Hydrogen in a hard sphere with a rhombic field, an electric field and a magnetic field

In atomic units and without spin, H = ½(p + A)² − 1/r + 5(x² − y²) + 4z, with A = 2(−y, x, 0), in the continuum ball r < 1, with ψ = 0 at its wall. Enclose E, the lowest level with L_z ≡ 0 mod 2. Levels are counted within that sector.

Bounds are rounded outwards (lower ones and floors down, upper ones up). Gaps come from the printed numbers.

Split off U = 5(x² − y²) + 4z + 2(x² + y²), which is at least −5 − 4 = −9 in the ball. The rest, including 2L_z, separates, and local energies bound its first levels:
level | orbital (m) | at least | with U = −9
1 | 1s | 2.37 | −6.63
2 | 2p (0) | 8.22 | −0.78
3 | 3d (−2) | 10.96 | 1.96
4 | 3d (0) | 14.96 | 5.96
5 | 2s | 16.57 | 7.57
6 | 4f (−2) | 18.89 | 9.89
7 | 3d (2) | 18.96 | 9.96
8 | 4f (0) | 22.89 | 13.89

Try f = (1 − r)Y(0, 0), where Y(ℓ, m) are normalized spherical harmonics with Condon–Shortley signs.
  (x² − y²)Y(0, 0) = r²[(√30/15)Y(2, 2) + (√30/15)Y(2, −2)], and ⟨r²⟩ = 2/7.
  zY(0, 0) = r[(√3/3)Y(1, 0)], and ⟨r⟩ = 1/2.
  (x² + y²)Y(0, 0) = r²[(2/3)Y(0, 0) − (2√5/15)Y(2, 0)], and ⟨r²⟩ = 2/7.
With ⟨½p²⟩ = 5 and ⟨1/r⟩ = 5/2, E ≤ 5 − 2.5 + 8/21 ≤ 2.89, and the variance is 6.938. Temple's bound E ≥ ⟨H⟩ − variance/(ρ − ⟨H⟩) needs a floor ρ under level 2 but above ⟨H⟩, and −0.78 is too low.

To raise it, replace U by sU − 9(1 − s), so that every level rises with s. A floor ρ for one level then stays valid at larger s. There, each negative root of (H − ρ)v = μ(H − ρ)²v in a basis gives a floor ρ + 1/μ for one of the levels below (Lehmann). With 511 polynomials, and each s chosen beforehand from their Ritz values:
s | floor used | new floors, from level 1 | seconds, given the matrices
0.35 | 13.89 for level 8 | −3.40, 2.46, 5.34, 9.25, 10.85, 13.24, 13.38 | 0.4
0.55 | 13.24 for level 6 | −1.58, 4.30, 7.23, 11.12, 12.72 | 0.09
0.65 | 12.72 for level 5 | −0.68, 5.21, 8.17, 12.06 | 0.09
1 | 12.06 for level 4 | 2.42, 8.40, 11.41 | 0.09
With ρ = 8.40 as the floor for level 2, the single function f gives about 2.881 − 6.938/5.519, so E ≥ 1.6. Two orthogonal functions, each normalized, do better:
function | row of H | row of H² | coefficient
(1 − r)Y(0, 0) | 2.881, 1.575 | 15.238, 48.354 | 10
(1 − r)(r − 1/2)Y(0, 0) | 1.575, 17.944 | 48.354, 470.178 | −1
That mixture has ⟨H⟩ ≈ 274.544/101 ≈ 2.718, ⟨H²⟩ ≈ 1026.898/101 ≈ 10.167 and variance 2.78, so 2.22 ≤ E ≤ 2.72.

Lehmann's lower bound is Temple's for the best mixture. Here it and Ritz's upper bound use polynomials in r, x, y and z that vanish at the wall, and Δ ≈ 5.98 is the distance to level 2.
degree | functions | Lehmann from 8.40 | Ritz | gap/Δ | seconds, given the matrices
1 | 1 | 1.6 | 2.9 | 0.22 | 0.003
2 | 3 | 2.23 | 2.52 | 0.048 | 0.003
3 | 8 | 2.377 | 2.436 | 0.0099 | 0.003
4 | 16 | 2.4213 | 2.4249 | 6.0e-4 | 0.003
5 | 29 | 2.4230 | 2.4242 | 2.0e-4 | 0.003
7 | 72 | 2.4240133 | 2.4240200 | 1.1e-6 | 0.006
9 | 145 | 2.424019688 | 2.424019704 | 2.7e-9 | 0.01
The first floor, −0.78, is below E itself.

The best function has ⟨x² − y²⟩ ≈ −0.0200 (f has 0), ⟨z⟩ ≈ −0.114 (f has 0) and ⟨x² + y²⟩ ≈ 0.163 (f has 0.190), and its largest weights are 0.9571 on Y(0, 0), 0.0374 on Y(1, 0), 0.0035 on Y(2, −2), 9.8e-4 on Y(2, 2) and 8.6e-4 on Y(2, 0) (uncertified).

Scaling the applied fields:
factor | steps in s | level 2's floor before | after | lower | upper
0.1 | 1 | 7.32 | 8.22 | 2.3745 | 2.3746
0.3 | 1 | 5.52 | 8.24 | 2.3790 | 2.3791
0.7 | 3 | 1.92 | 8.31 | 2.4000 | 2.4001
1 | 4 | −0.78 | 8.40 | 2.4240 | 2.4241
1.3 | 7 | −3.48 | 8.52 | 2.4515 | 2.4516